Free energy of a spin-1 Heisenberg cluster on a bipyramid over a 5-gon

Quantum spins a, b, c, d, e, f, g of size 1 have H = ΣJ S·S′ = a·b + a·c + a·d + a·e + a·f + b·g + c·g + d·g + e·g + f·g + 2 (b·c + b·f + c·d + d·e + e·f). With ħ and Boltzmann's constant 1, bound F = −T ln Z at T = 4.

Bounds are rounded outwards (lower ones down, upper ones up), and the gaps between them come from the printed numbers.

There are 3⁷ = 2187 states. With X = S(S + 1) = 2, the means mₙ of Hⁿ over them are m₁ = 0, m₂ = ΣJ²XX′/3 = (10×2² + 5×4×2²)/3 = 40 and, with ten triangles, m₃ = (2/3)ΣΠ(JX) − ΣJ³XX′/6 = (2/3)(10×16) − 200/6 = 220/3. Exact integer traces give the next ones as 4800, 90740/3, 8719240/9, 899594500/81.

Adding angular momenta, a·(b + c + d + e + f) ≥ −6, 2 c·(b + d) ≥ −6, 2 f·(b + e) ≥ −6, g·(b + c + d + e + f) ≥ −6 and 2 d·e ≥ −4, so H ≥ −28. Parallel spins give the ceiling 20.

Z/2187 is the mean over the spectrum of φ(x) = exp(−(1/4)x), whose derivatives alternate in sign. A Gauss, Radau or Lobatto rule replaces the spectrum by a few weighted nodes with the same first K moments. It fixes none, one or both of those two ends as nodes, and the others are the roots of an orthogonal polynomial. By Hermite's remainder it overestimates Z if it has a node at −28, and otherwise underestimates it.
K = 2: Radau gives (5/103) φ(−28) + (98/103) φ(10/7) ≈ 53.23 + 0.67, so F ≥ −46.710.
   Radau gives (10/11) φ(−2) + (1/11) φ(20) ≈ 1.4988 + 0.0006, so F ≤ −32.381.
K = 3: Lobatto gives (97/5100) φ(−28) + 0.9196 φ(−59/78) + 0.06141 φ(20) ≈ 20.86 + 1.11 + 0.0004, so F ≥ −43.120.
   Gauss, from the roots of 6x² − 11x − 240, gives 0.5717 φ((11 − √5881)/12) + 0.4283 φ((11 + √5881)/12) ≈ 2.2465 + 0.0689, so F ≤ −34.119.
K = 4: Radau, from the roots of 3579x² − 16218x − 129365, gives 0.004406 φ(−28) + 0.6637 φ(−4.159) + 0.3319 φ(8.691) ≈ 4.832 + 1.877 + 0.038, so F ≥ −38.398.
   Radau, from the roots of 291x² + 846x − 8881, gives 0.40332 φ(−7.1660) + 0.5745 φ(4.259) + 0.02217 φ(20) ≈ 2.4193 + 0.1981 + 0.0001, so F ≤ −34.610.
K = 5: Lobatto, from the roots of 195575x² + 172118x − 6268621, gives 0.00144423 φ(−28) + 0.480280 φ(−6.11858) + 0.500386 φ(5.23852) + 0.0178897 φ(20) ≈ 1.5838 + 2.2172 + 0.1351 + 0.0001, so F ≥ −36.243.
   Gauss, from the roots of x³ − 6.0391x² − 108.93x + 168.23, gives 0.26570 φ(−8.7014) + 0.6292 φ(1.455) + 0.1051 φ(13.29) ≈ 2.3396 + 0.4373 + 0.0038, so F ≤ −34.851.
K = 6: Radau, from the roots of x³ − 9.086x² − 95.12x + 278.4, gives 0.0004494 φ(−28) + 0.3313 φ(−7.769) + 0.5908 φ(2.495) + 0.07746 φ(14.36) ≈ 0.4928 + 2.3106 + 0.3166 + 0.0021, so F ≥ −35.316.
   Radau, from the roots of x³ + 2.094765x² − 85.28120x − 80.00554, gives 0.1756231 φ(−9.89574) + 0.5780123 φ(−0.926381) + 0.2354293 φ(8.72735) + 0.01093525 φ(20) ≈ 2.084 + 0.729 + 0.027 + 7×10⁻⁵, so F ≤ −34.936.

Twenty traces took 4 s. Gaps are relative to −T ln 2187 − F, which is 4.21 at the last row's midpoint, and K = 11 is skipped.
K | F ≥ | F ≤ | gap
6 | −35.316 | −34.936 | 9.0%
7 | −35.040 | −34.958 | 1.9%
8 | −34.986 | −34.966 | 0.48%
9 | −34.9707 | −34.9677 | 0.071%
10 | −34.96881 | −34.96815 | 0.016%
12 | −34.968229 | −34.968213 | 0.00038%
13 | −34.9682157 | −34.9682143 | 3.3×10⁻⁵%
For the lower bound at K = 6, the bond-by-bond floor −40 gives −36.213, and the floor −14.14 from a certified diagonalization gives −35.015.

The susceptibility has χT = tr M²e^(−H/T)/Z, with M = ΣSᶻ. The same rules bound that trace, on the spectrum weighted by M², and it is divided by the opposite bound on Z. The mean of M² over all states is ΣX/3 = 14/3, that of M²H is (2/9)ΣJXX′ = 160/9, and higher powers of H give 7400/27, 2840, 3877000/81, 173065240/243. With K = 12:
T | F ≥ | F ≤ | χT ≥ | χT ≤
16 | −124.247 | −124.246 | 3.711 | 3.712
8 | −63.829 | −63.828 | 3.012 | 3.013
4 | −34.969 | −34.968 | 2.119 | 2.120
2 | −22.26 | −22.24 | 1.31 | 1.36
1 | −20.93 | −17.15 | 0.01 | no useful bound